A waveguide of width 5 with two bulges

x | 0 | 1 | 2 | 6 | 9 | 13 | 16 | 20 | 21
ceiling | 5 | 4 | 5 | 5 | 5 | 3 | 2 | 3 | 3
floor | 0 | −1 | 0 | −1 | −2 | −4 | −3 | −3 | −2

Two hard walls run straight between these heights, and level beyond them. Bound the eigenvalues λₙ of −∇² below the continuum.

Bounds are rounded outwards (lower ones down, upper ones up), and all levels with the potential V are rounded down. Gaps and percentages come from the printed numbers.

The continuum's edge is π²/25 = 0.3947842. A cross-section of width w costs at least V = π²/w², so the lowest level of −f″ + Vf is a lower bound. Trial states f(x) times the local transverse ground state instead see W = V + (π²(a² + ab + b²)/3 + (a − b)²/4)/w², where a and b are the floor's and ceiling's slopes. So every level of −f″ + Wf is an upper bound (Born–Huang).

x | w | a, b | Ww²
0 to 1 | 5 | −1, −1 | 2π² = 19.74
1 to 2 | 5 | 1, 1 | 2π² = 19.74
2 to 6 | 5 to 6 | −1/4, 0 | 49π²/48 + 1/64 = 10.09
6 to 9 | 6 to 7 | −1/3, 0 | 28π²/27 + 1/36 = 10.26
9 to 13 | 7 | −1/2, −1/2 | 5π²/4 = 12.34
13 to 16 | 7 to 5 | 1/3, −1/3 | 28π²/27 + 1/9 = 10.35
16 to 20 | 5 to 6 | 0, 1/4 | 49π²/48 + 1/64 = 10.09
20 to 21 | 6 to 5 | 1, 0 | 4π²/3 + 1/4 = 13.41

At the energy edge − κ², the solution that decays on the left starts with f′/f = κ. By Sturm, a level lies lower exactly if f has a node or ends with f′/f < −κ. In unit steps, integrate with each step's least V at κ = 0.39, and with its largest W at κ = 0.3. The integration carries unrounded values.

to x | w there | least V | f′/f | largest W | f′/f
1 | 5 | 0.395 | 0.390 | 0.790 | 0.571
2 | 5 | 0.395 | 0.390 | 0.790 | 0.663
3 | 21/4 | 0.358 | 0.364 | 0.404 | 0.462
4 | 11/2 | 0.326 | 0.329 | 0.366 | 0.359
5 | 23/4 | 0.299 | 0.290 | 0.334 | 0.286
6 | 6 | 0.274 | 0.250 | 0.305 | 0.223
7 | 19/3 | 0.246 | 0.202 | 0.285 | 0.166
8 | 20/3 | 0.222 | 0.151 | 0.256 | 0.099
9 | 7 | 0.201 | 0.095 | 0.231 | 0.021
10 | 7 | 0.201 | 0.048 | 0.252 | −0.032
11 | 7 | 0.201 | 0.006 | 0.252 | −0.089
12 | 7 | 0.201 | −0.036 | 0.252 | −0.157
13 | 7 | 0.201 | −0.080 | 0.252 | −0.251
14 | 19/3 | 0.201 | −0.133 | 0.258 | −0.401
15 | 17/3 | 0.246 | −0.150 | 0.322 | −0.637
16 | 5 | 0.307 | −0.101 | 0.414 | −1.381
17 | 21/4 | 0.358 | 0.011 | 0.404 | node
18 | 11/2 | 0.326 | 0.092 | 0.366 | –
19 | 23/4 | 0.299 | 0.134 | 0.334 | –
20 | 6 | 0.274 | 0.146 | 0.305 | –
21 | 5 | 0.274 | 0.155 | 0.536 | –

The first ends above −0.39 with no node, so no level is below 0.2426. The second has a node, so λ₁ ≤ 0.3048. These and finer steps give these levels, where with V only the first is a bound:

step | levels with V | with W
1 | 0.2495, 0.3429, 0.39133 | 0.2982
1/4 | 0.2555, 0.3549, 0.394507 | 0.2903, 0.3842
1/32 | 0.2573, 0.3584, 0.3947830 | 0.2881, 0.3803

Cutting off a lead 1.5 widths down with a Robin wall of coefficient κ leaves a tail that costs at least its threshold minus κ². So λₙ is at least the smaller of that and the cut region's n-th level, which finite elements bound by Lehmann–Goerisch. The same functions, with tails that decay at the rate κ, give upper bounds. Binding is the edge minus the upper bound.

n | κ | lower | upper | binding/edge | gap/binding
1 | 0.3357 | 0.282029 | 0.282032 | 28.6% | 0.0027%
2 | 0.1615 | 0.368663 | 0.368689 | 6.61% | 0.10%

Neumann cuts at x = 0 and 21 leave level 3 at or above 0.4195, so exactly two levels lie below the edge. Of the binding energies of the first two, in steps of 1/32, V gives 122% and 139%, and W gives 95% and 56%. The stepped V also has one spurious level.